Lehmann's bounds on three ¹Σ⁺ levels of LiHeH₂⁵⁺ (line with spacings R, 2R/3 and R, R = 1.25 bohr)

Two electrons move in the continuum around fixed nuclei: He, Li, H(1) and H(2) lie on a line in that order, with spacings R, 2R/3 and R, where R = 1.25. In atomic units Ĥ = h₁ + h₂ + 1/r₁₂, with h = −∇²/2 − 2/r_He − 3/r_Li − 1/r_H(1) − 1/r_H(2). Energies omit the nuclear repulsion, 3/0.8333 + 1/1.25 + 6/1.25 + 2/2.0833 + 3/2.0833 + 2/3.3333 ≈ 12.200. The point group is C∞v, of whose rotations about the z axis only multiples of 45° are used to sort the states. In the sector ¹Σ⁺ (totally symmetric), the levels are E₀ ≤ E₁ ≤ …, with each multiplet counted once. Enclose the lowest few together.

Energy bounds are rounded outwards (lower ones and ρ down, upper ones up), and certified gaps are rounded up. Heights above E₀ and their percentages come from the printed bounds.

The states of h below −1.71 are counted by the eigenvalues above 1 of its Birman–Schwinger kernel. Expanding that in 1540 Sturmians, with a bound on the rest, shows that eigenvalue number 16 is at most 0.965, so there are only 15: 7×σ + 3×π + δ. Gaussian orbitals |i⟩ approximate those, and 3×π + 6×σ + δ more allow for correlation. Bounds on their residuals prove h ≥ Σ eᵢ|i⟩⟨i| − 1.71(1 − P), where P projects on all 29. These are the main ones used below, with their radius about the centre of charge, their mean inverse distance from each kind of centre (which shows where they sit) and their e:

orbital | √⟨r²⟩ | ⟨1/r_He⟩ | ⟨1/r_Li⟩ | ⟨1/r_H(1)⟩ | ⟨1/r_H(2)⟩ | e
1σ | 0.579 | 0.83 | 3.00 | 1.21 | 0.48 | −7.794
2σ | 1.33 | 1.97 | 0.98 | 0.75 | 0.37 | −5.022
3σ | 1.45 | 0.66 | 1.08 | 1.36 | 0.86 | −3.918
4σ | 1.8 | 0.71 | 0.78 | 0.65 | 0.44 | −2.737
5σ | 2.2 | 0.53 | 0.69 | 0.83 | 1.03 | −2.552
6σ | 2.7 | 0.68 | 0.57 | 0.43 | 0.40 | −2.095

Without repulsion a configuration has its bare energy, the sum of its e. A state with an electron outside P is only known to lie above −7.794 − 1.71 = −9.504, a ceiling on every bound from these orbitals. Bazley's projection restores part of the repulsion: by Cauchy–Schwarz, 1/r₁₂ is at least the operator that is (Q r₁₂ Q)⁻¹ on a set Q of configurations and 0 elsewhere, so that replacement lowers every level.

Alone in Q, a configuration is lifted by 1/⟨r₁₂⟩, which is less than its true ⟨1/r₁₂⟩, while the others stay at their bare energies. The lowest few are:

sector | configuration | bare | ⟨r₁₂⟩ | bare + 1/⟨r₁₂⟩ | ⟨1/r₁₂⟩
¹Σ⁺ | (1σ)² | −7.794 − 7.794 = −15.588 | 0.7285 | −14.22 | 1.87
¹Σ⁺ | 1σ 2σ | −7.794 − 5.022 = −12.816 | 1.242 | −12.01 | 1.03
¹Σ⁺ | 1σ 3σ | −7.794 − 3.918 = −11.712 | 1.423 | −11.01 | 1.02
¹Σ⁺ | 1σ 4σ | −7.794 − 2.737 = −10.531 | 1.717 | −9.95 | 0.746
¹Σ⁺ | 1σ 5σ | −7.794 − 2.552 = −10.346 | 2.089 | −9.87 | 0.703
¹Σ⁺ | (2σ)² | −5.022 − 5.022 = −10.044 | 1.198 | −9.21 | 1.22
¹Σ⁺ | 1σ 6σ | −7.794 − 2.095 = −9.889 | 2.551 | −9.50 | 0.532

That projection supplies a ρ ≤ Eₙ. Take the lowest n Ritz functions ψ of K correlated Gaussians, with upper bounds λ and residuals r = (Ĥ − λ)ψ. If their matrix of (Ĥ − x)(Ĥ − ρ) has k negative eigenvalues, then at least k levels lie between x and ρ, so Eₙ₋ₖ > x. That is Lehmann's bound. Even with half its kinetic energy, h is certified to stay above −13.5. So with T the electrons' kinetic energy and any s > 0, Ĥ + c ≥ (T + s)/2 for c = 27 + s/2. Dividing the product by Ĥ + c gives a weighted bound, in which (ρ + c)μ takes the place of ‖r‖² when x is near λ, for a certified μ ≥ 2⟨r|(T + s)⁻¹|r⟩. For comparison, "one by one" estimates the gap from applying that to single functions from the top down, each taking as its ρ the better of the result for the level above and Bazley's bound on it.

¹Σ⁺ has 13·14/2 (σ⊗σ) + 6·7/2 (π⊗π) + 2·3/2 (δ⊗δ) = 115 configurations. With Q made from the lowest orbitals:

orbitals | size of Q | E₀ ≥ | E₁ ≥ | E₂ ≥ | E₃ ≥
1 | 1 | −14.216 | −12.816 | −11.712 | −10.531
2 | 3 | −14.196 | −11.981 | −11.712 | −10.531
3 | 6 | −14.154 | −11.979 | −10.953 | −10.531
5 | 7 | −14.146 | −11.979 | −10.952 | −10.531
7 | 16 | −14.127 | −11.955 | −10.928 | −9.937
15 | 35 | −14.110 | −11.940 | −10.908 | −9.933
23 | 63 | −14.092 | −11.917 | −10.892 | −9.902
29 | 115 | −13.986 | −11.872 | −10.835 | −9.881

Take n = 3, ρ = −9.881, s = 5 and c = 29.5. In brackets is each Ritz value's gap to its weighted lower bound, with both rounded outwards:

K | λ₀ | λ₁ | λ₂ | seconds
12 | −13.790 (0.938) | −11.690 (2.808) | −10.639 (2.959) | 0.2
24 | −13.840 (0.265) | −11.782 (1.049) | −10.746 (1.546) | 0.4
48 | −13.859 (0.047) | −11.823 (0.158) | −10.777 (0.488) | 1.0
96 | −13.8624 (0.0070) | −11.829 (0.028) | −10.787 (0.074) | 3.5
192 | −13.86296 (0.00087) | −11.8301 (0.0031) | −10.7888 (0.0085) | 13
384 | −13.863020 (0.000084) | −11.83021 (0.00029) | −10.78904 (0.00091) | 58

At K = 384, the certified gaps compare with the estimates from the matrix's diagonal alone:

level | ‖r‖²/(ρ − λ) | unweighted gap | μ(ρ + c)/(ρ − λ) | weighted gap | one by one
E₀ | 0.766/3.982020 ≈ 0.19 | 0.20 | 1.67×10⁻⁵·19.619/3.982020 ≈ 8.2×10⁻⁵ | 0.000084 | 0.00015
E₁ | 0.734/1.94921 ≈ 0.38 | 0.39 | 2.80×10⁻⁵·19.619/1.94921 ≈ 0.00028 | 0.00029 | 0.00050
E₂ | 0.632/0.90804 ≈ 0.70 | 0.69 | 4.16×10⁻⁵·19.619/0.90804 ≈ 0.00090 | 0.00091 | 0.00090

level | leading configurations (uncertified) | best enclosure | height above E₀
E₀ | (1σ)² 96% | [−13.863104, −13.863020] | —
E₁ | 1σ 2σ 97% | [−11.83050, −11.83021] | [2.032520, 2.032894] (±0.0092%)
E₂ | 1σ 3σ 91% | [−10.78995, −10.78904] | [3.073070, 3.074064] (±0.016%)